Ground-state energy of a 3:1:1 mixture of point ions with Z = 1, 2 and 4 in 3 dimensions

Classical point ions of the species P, Q and R, with charges Z = 1, 2 and 4, fill space in the proportions 3:1:1. The pair energy is Z_i Z_j/r. A rigid background of charge density −1 neutralizes them, so a formula unit takes the volume 9. Bound E₀, the infimum of the energy per formula unit P₃QR over all periodic arrangements, with any cell.

Bounds are rounded outwards (lower ones down, upper ones up). Gaps and other differences come from the printed bounds.

Spread each charge over a ball of radius a. That can only lower the repulsions, and the smeared system's field energy is nonnegative. Undoing the self-energy and the change in the background's attraction leaves −3Z²/(5a) − 2πZa²/5 per particle (Onsager, Lieb and Narnhofer). With one radius for all, the best volume is ΣZ²/ΣZ = 23/9, so a = 0.8481 and E₀ ≥ −24.407 (bounds use the unrounded a). It's better to let each cover just the background that it neutralizes, which gives −0.9Z²/a:
species | a | bound per particle | number
P | 0.62035 | −1.45080 | 3
Q | 0.78159 | −4.60598 | 1
R | 0.98475 | −14.62308 | 1
The sum is E₀ ≥ −23.5815.

Neutral crystals can coexist as thick slabs, and their energies add. The table gives Ewald energies per particle. It has the pure crystals and the best compounds tried (overall or for this composition), whose free parameters are tuned within a range.
formula | structure type | if unmixed | change | value, at most
P | bcc | – | – | −1.444230
Q | bcc | – | – | −4.585146
R | bcc | – | – | −14.556933
PQ | CsCl | −3.014688 | −0.00043 | −3.015121
QR | CsCl | −9.571040 | −0.0014 | −9.572414
P₂Q | MgCu₂ | −2.491202 | −0.0052 | −2.496429
P₂R | AlB₂ (c/a = 1.06) | −5.815131 | −0.014 | −5.828663
Q₂R | MgCu₂ | −7.909075 | −0.017 | −7.925669
P₃QR | cubic perovskite | −4.694954 | 0.045 | −4.649603
P₅R | CaCu₅ (c/a = 0.72) | −3.629681 | −0.0042 | −3.633903
P₁₃R | NaZn₁₃ | −2.380852 | −0.0048 | −2.385632
The lowest combination with the right composition is (5/6) P₂R + (2/3) P₂Q + (1/6) Q₂R, with E ≤ −23.5273. Here P₂R is P6/mmm with a = 1.870 and c/a = 1.059, R at (0, 0, 0), P at (1/3, 2/3, 1/2). Here P₂Q is Fd-3m (origin choice 1) with a = 3.175, Q at (0, 0, 0), P at (5/8, 5/8, 5/8). Here Q₂R is Fd-3m (origin choice 1) with a = 4.000, R at (0, 0, 0), Q at (5/8, 5/8, 5/8). This state is 0.0542 above the better smearing bound. Overlaps account (from unrounded values) for 4.8% (P–P), 0.9% (P–Q), 9.0% (P–R), 5.3% (Q–Q), 0.7% (Q–R) and 4.0% (R–R), and field energy for the rest.

More generally, replace each pair energy by a smooth h_ij(r) that is no larger. If the matrix of Fourier transforms ĥ_ij(k) is positive semidefinite, the sum of h over all pairs and self-pairs is a sum of squares over k, so keeping k = 0 alone gives E₀ ≥ [Σ n_i n_j ∫(h_ij − v_ij)/9 − Σ n_i h_ii(0)]/2, where n = 3, 1, 1 and v_ij is the true pair energy. A semidefinite program takes h_ij as a Gaussian-smoothed pair energy plus a polynomial in r² times a Gaussian, and interval arithmetic verifies it. Its dual is the relaxed optimum, a set of neighbour shells (uncertified, and counted only above 0.02 neighbours) that no crystal need have. The uniform balls aren't among these functions, which is why a low degree can do worse. The table has the nearest shell of the pairs with R. Gaps are relative to the size of the upper bound.
method | R around P | R around Q | R around R | lower bound | gap | seconds (per Gaussian width)
one radius | – | – | – | −24.407 | 3.7% | –
own radii | – | – | – | −23.5815 | 0.23% | –
degree 3 | 0.062 at 1.56 | 1.2 at 1.69 | 16.3 at 1.88 | −23.685 | 0.67% | 1.2
degree 7 | 4.25 at 1.49 | 3.77 at 2.67 | 7.18 at 1.85 | −23.5605 | 0.14% | 2.6
degree 15 | 4.07 at 1.49 | 4.61 at 1.64 | 3.34 at 1.84 | −23.5478 | 0.087% | 4.0
degree 25 | 4.07 at 1.49 | 4.87 at 1.64 | 3.13 at 1.84 | −23.5474 | 0.085% | 6.9
So −23.5474 ≤ E₀ ≤ −23.5273. For comparison, P₂R has 3 P around P at 1.08, 6 R around P at 1.47 and 6 R around R at 1.87; P₂Q has 6 P around P at 1.12, 6 Q around P at 1.32 and 4 Q around Q at 1.37; Q₂R has 6 Q around Q at 1.41, 6 R around Q at 1.66 and 4 R around R at 1.73.

Do the species mix? For one species with Z = 1 at density 1, the same method proves an energy ε of at least −1.448107 per particle. By scaling, a fully separated state, whatever its crystals, has E ≥ Σ n Z^(5/3) ε ≥ −23.5378, and the pure crystals above give E ≤ −23.4747. No trial state here is below −23.5378, so the bounds only show that mixing saves at most 0.0727 per formula unit.